Stability against breakup of a biexciton with hole masses 1.5 and 1 and electron mass 1

Four point charges move in continuous three-dimensional space, with H = Σ pᵢ²/2mᵢ + Σᵢ<ⱼ qᵢqⱼ/rᵢⱼ and ħ = 1. Particles 1 to 4 have charges +1, +1, −1, −1 and masses 1.5, 1, 1, 1. E is the bottom of the spectrum, at zero total momentum, with identical particles symmetric in space. Labels such as 13 name groups of particles. Is there a bound state, and by how much?

All bounds are rounded outwards (lower ones down, upper ones up), with T and the required −V rounded up. Percentages come from the printed numbers and, except the first trial function's, are rounded down.

By the HVZ theorem the continuum starts at the lowest breakup into two fragments. A trial energy proves binding only against lower bounds on those. A fragment with no attraction counts as 0, and a pair with attraction −g/r and ν = 1/mᵢ + 1/mⱼ has −g²/(2ν). Triples are bounded below by a verified local energy (Barta) or by their pairs. Upper bounds come from Gaussians or from their own breakups. Rounded outwards:
13, 14: g = 1, ν = 5/3, energy −0.3
23, 24: g = 1, ν = 2, energy −0.25
123, 124: [−0.30165, −0.30022], at least 0.073% below its pair 13
134: [−0.31559, −0.31367], at least 4.5% below its pair 13
234: [−0.26380, −0.26200], at least 4.8% below its pair 23

The breakups, up to symmetry, are:
fragments | their charges | energy
13 + 24 | 0, 0 | −0.55
134 + 2 | −1, +1 | [−0.31559, −0.31367]
123 + 4 | +1, −1 | [−0.30165, −0.30022]
234 + 1 | −1, +1 | [−0.26380, −0.26200]
12 + 34 | +2, −2 | 0
The lowest is 13 + 24.

A first trial function is exp(−Σ aᵢⱼrᵢⱼ²), with a₁₃ = a₁₄ = 0.045, a₂₃ = a₂₄ = 0.029 and the rest zero. Its kinetic energy is (3/2)Σaν ≈ (3/2)(2 × 0.045 × 5/3 + 2 × 0.029 × 2) ≈ 0.399. Each ⟨1/r⟩ is √(8/(πΩ)), where Ω is the pair's resistance in a network of conductances aᵢⱼ: Ω₁₂ = 28.35, Ω₁₃ = Ω₁₄ = 17.87, Ω₂₃ = Ω₂₄ = 24.00, Ω₃₄ = 27.03. The potential energy is 0.2997 − 2 × 0.3775 − 2 × 0.3257 + 0.3069 ≈ −0.800. The total, about −0.401, is 27% short of −0.55000.

Sums of such Gaussians, symmetrized and with every aᵢⱼ locally optimized as a random search adds terms, under a growing cap on their widths, give in ball arithmetic the upper bounds U. Margins are relative, and rounded down.
Gaussians | U | margin below −0.55000 | seconds
1 | −0.465 | −15.5% | 0.03
3 | −0.534 | −2.91% | 0.08
8 | −0.557 | 1.27% | 0.3
20 | −0.56591 | 2.89% | 1
60 | −0.56780 | 3.23% | 2.4
200 | −0.56796 | 3.26% | 11

U first passes −0.55000 with eight Gaussians. The system is bound, by at least 0.0179. A separate splitting of H into triples gives E ≥ −0.6378, so the binding energy is at most 0.0878.

In the last trial state (⟨1/r⟩ is rounded so as to raise the energy, and ⟨r⟩ is uncertified):
pairs | qᵢqⱼ | ⟨1/r⟩ | ⟨r⟩ | ⟨r⟩ of the pair alone
12 | +1 | 0.24400 | 5.43 | –
13, 14 | −1 | 0.43484 | 3.89 | 2.50
23, 24 | −1 | 0.37667 | 4.26 | 3.00
34 | +1 | 0.24314 | 5.49 | –
Its potential energy is thus V ≤ −1.1358, and its kinetic energy is found to be T ≤ 0.18852/m₁ + 0.12971/m₂ + 0.15629/m₃ + 0.15629/m₄. For other masses the same state, best dilated, gives E ≤ −V²/(4T). That proves binding if it's below each breakup whose fragments don't have opposite charges, since a 1/r tail binds any that do. For example:
change | T | E ≤ | those breakups ≥ | verdict
m₁ × 0.8 | 0.59939 | −0.5380 | −0.5228 (13 + 24) | bound
m₁ × 1.25 | 0.54284 | −0.5941 | −0.5761 (13 + 24) | bound
m₂ × 0.8 | 0.60040 | −0.5371 | −0.5223 (13 + 24) | bound
m₂ × 1.25 | 0.54203 | −0.5950 | −0.5778 (13 + 24) | bound
m₃ × 0.8 | 0.60705 | −0.5312 | −0.5223 (14 + 23) | bound
m₃ × 1.25 | 0.53672 | −0.6008 | −0.5910 (13 + 24) | bound
m₃ and m₄ × 0.8 | 0.64612 | −0.4991 | −0.4831 (13 + 24) | bound
m₃ and m₄ × 1.25 | 0.50546 | −0.6380 | −0.6187 (13 + 24) | bound
At the original masses it's enough that −V ≥ 1.1179 > √(4 × 0.56797 × 0.55000). The repulsions add up to at most 0.4872 and can only raise thresholds, so they could all be 3.6% stronger.

Suppose that only one level of the trial state's symmetry lay below ρ = −0.55000, which isn't proved. With the state's variance of 0.00615 and ρ − U ≥ 0.0179, Temple's inequality would give E ≥ −0.5679608 − 0.00615/0.0179 ≥ −0.912, no better than −0.6378. A further calculation, which weights the residual by the inverse kinetic energy (Lehmann and Goerisch), would give −0.568329. Without the hypothesis, this shows only that some level lies between that value and ρ.